Casimir inequalities for a spin-½ Heisenberg strip with five sites, one square and four heptagons per cell

Each cell n ∈ ℤ has spins aₙ, bₙ, cₙ, dₙ and fₙ of length ½ (ħ = 1), and

H = Σₙ [2 (aₙ·bₙ + cₙ·dₙ + aₙ·dₙ + bₙ·cₙ + bₙ·fₙ + fₙ·cₙ₊₁) + dₙ·aₙ₊₁].

Bound the ground-state energy per cell, e, in exact rationals by adding angular momenta.

Bounds and percentage ranges are rounded outwards (lower ends down, upper ends up), but a fraction's decimal after ≈ is rounded to the nearest. The gap and percentages come from the printed bounds.

Averaged over n, let x = ⟨aₙ·bₙ + cₙ·dₙ⟩/2, y = ⟨aₙ·dₙ⟩, z = ⟨bₙ·cₙ⟩, u = ⟨bₙ·fₙ + fₙ·cₙ₊₁⟩/2 and v = ⟨dₙ·aₙ₊₁⟩, so that e = 4x + 2y + 2z + 4u + v. A block here is two groups of spins, with one coupling inside each and one between them. The pairs in a group of total length A add up to [A(A + 1) − Σs(s + 1)]/2, and groups of lengths A ≥ B have a scalar product in [−B(A + 1), AB]. A block's lowest level, averaged over its images under the lattice's symmetries, is a linear inequality on the means, and a linear program combines these.

Single bonds give x ≥ −3/4, y ≥ −3/4, z ≥ −3/4, u ≥ −3/4 and v ≥ −3/4, so e ≥ −3 − 3/2 − 3/2 − 3 − 3/4 = −39/4 = −9.75.

Blocks of three spins:
- a₁·(b₁ + d₁) ≥ −½×(1 + 1), so x + y ≥ −1 (the last optimum had −3/2).
- b₁·(a₁ + c₁) ≥ −½×(1 + 1), so x + z ≥ −1 (was −3/2).
- d₁·(c₁ + a₂) ≥ −½×(1 + 1), so x + v ≥ −1 (was −3/2).
- b₁·(c₁ + f₁) ≥ −½×(1 + 1), so z + u ≥ −1 (was −3/2).
- f₁·(b₁ + c₂) ≥ −½×(1 + 1), so u ≥ −1/2 (was −3/4).
Then e = 2(x + y) + (x + z) + (x + v) + (z + u) + 3u ≥ −2 − 1 − 1 − 1 − 3/2 = −13/2 = −6.5. An optimal point is x = −1/2, y = −1/2, z = −1/2, u = −1/2, v = −1/2.

Blocks of four spins:
- d₁·(a₁ + c₁ + a₂) ≥ −½×(3/2 + 1), so x + y + v ≥ −5/4 (was −3/2).
- b₁·(a₁ + c₁ + f₁) ≥ −½×(3/2 + 1), so x + z + u ≥ −5/4 (was −3/2).
Then e = (x + y) + (x + y + v) + 2(x + z + u) + 2u ≥ −1 − 5/4 − 5/2 − 1 = −23/4 = −5.75. An optimal point is x = −1/4, y = −3/4, z = −1/2, u = −1/2, v = −1/4. Such blocks of five or six gain nothing in x, y, z, u and v alone.

Bring in the uncoupled p = ⟨aₙ·cₙ + bₙ·dₙ⟩/2, q = ⟨bₙ·aₙ₊₁ + dₙ·cₙ₊₁⟩/2 and r = ⟨bₙ·cₙ₊₁⟩, which must cancel in the end:
- (a₁ + b₁ + d₁)² ≥ 3/4 (spin ½ or more) puts its three pairs' sum at or above (3/4 − 3×3/4)/2, so x + y + p ≥ −3/4.
- (b₁ + f₁ + c₂)² ≥ 3/4 (spin ½ or more) puts its three pairs' sum at or above (3/4 − 3×3/4)/2, so 2u + r ≥ −3/4.
- With d₁ + a₂ of length 0 or 1, −2 b₁·(d₁ + a₂) + d₁·a₂ is at least 0 − 3/4 = −3/4 or −1 + 1/4 = −3/4, so v − 2p − 2q ≥ −3/4.
- With d₁ + c₂ of length 0 or 1, −2 b₁·(d₁ + c₂) + d₁·c₂ is at least 0 − 3/4 = −3/4 or −1 + 1/4 = −3/4, so −2p + q − 2r ≥ −3/4.
Then e = (4/5)(x + y + v) + (6/5)(x + y + p) + 2(x + z + u) + (2/5)u + (4/5)(2u + r) + (1/5)(v − 2p − 2q) + (2/5)(−2p + q − 2r) ≥ −1 − 9/10 − 5/2 − 1/5 − 3/5 − 3/20 − 3/10 = −113/20 = −5.65. An optimal point is x = −1/4, y = −13/20, z = −1/2, u = −1/2, v = −7/20, p = 3/20, q = 1/20, r = 1/4.

All two-group blocks of up to six among seven consecutive spins (ordered a₁, b₁, c₁, d₁, f₁, a₂, …), with 18 unknowns, give e ≥ −5.4643 from 16 inequalities, a separate certificate that is not printed. The uncoupled p, q and r were picked with hindsight, by trying subsets of the means in this program's certificate.

From above, take products of blocks in which two groups at full length are coupled to their least total spin. The projection theorem gives the moments, and a bond between blocks has their product. Periods of 1 and 2 cells were searched.
- Single spins, repeated every two cells: point a₁, c₁, f₁, b₂, d₂ up and b₁, d₁, a₂, c₂, f₂ down. Then x = −1/4, y = −1/4, z = −1/4, u = −1/4 and v = 1/4, so e ≤ −11/4 = −2.75.
- Pairs, repeated every two cells: couple a₁ with b₁ to a singlet, so that ⟨a₁·b₁⟩ = −3/4; likewise c₁ with d₁; likewise f₁ with c₂; likewise a₂ with d₂; likewise b₂ with f₂. Then x = (−2×3/4 + 2×0)/4 = −3/8, y = (0 − 3/4)/2 = −3/8, z = 0, u = (2×0 − 2×3/4)/4 = −3/8 and v = 0, so e ≤ −15/4 = −3.75.
- Up to five spins, repeated every two cells: couple a₁ + c₁ + f₁ (spin 3/2) with b₁ + d₁ (spin 1) to total spin ½, pointing up, so that, for example, ⟨a₁·b₁⟩ = −5/12, ⟨aᶻ₁⟩ = 5/18 and ⟨bᶻ₁⟩ = −1/6; likewise a₂ + c₂ + f₂ with b₂ + d₂, pointing down. Then x = −5/12, y = −5/12, z = −5/12, u = (−2×5/12 − 2×25/324)/4 = −20/81 and v = 5/108, so e ≤ −1385/324 ≈ −4.2747.

Numerically, locally translation-invariant density matrices on 11 spins certify e ≥ −4.985 (0.8 s for the best cluster tried), and a matrix-product state of bond dimension 32 certifies e ≤ −4.919 (1 s). The gap between the rational bounds −5.4643 (from all two-group blocks) and −1385/324 is 1.19, about 24% of |e| ≈ 4.919. By the numerical bounds, the rational lower bound's own error is 40 to 46% of that gap.

The matrix-product state has x = −0.381, y = −0.553, z = −0.368, u = −0.383, v = −0.022, p = 0.218, q = 0.053 and r = 0.129 (uncertified). Its excess over −113/20 is the sum of each inequality's slack times its multiplier:

inequality | slack | multiplier | product
x + y + v ≥ −5/4 | 0.294 | 4/5 | 0.235
x + y + p ≥ −3/4 | 0.034 | 6/5 | 0.041
x + z + u ≥ −5/4 | 0.118 | 2 | 0.236
u ≥ −1/2 | 0.117 | 2/5 | 0.047
2u + r ≥ −3/4 | 0.113 | 4/5 | 0.090
v − 2p − 2q ≥ −3/4 | 0.186 | 1/5 | 0.037
−2p + q − 2r ≥ −3/4 | 0.109 | 2/5 | 0.044

These products, from the rounded means, add up to 0.730.

With coupling J on the v bonds, e = 4x + 2y + 2z + 4u + Jv. Leaving out the uncoupled pairs, the inequalities above give:

J | optimal x, y, z, u, v | e ≥
0 to 2 | −1/4, −3/4, −1/2, −1/2, −1/4 | −11/2 − (1/4)J
2 to 8 | −1/4, −1/4, −1/2, −1/2, −3/4 | −9/2 − (3/4)J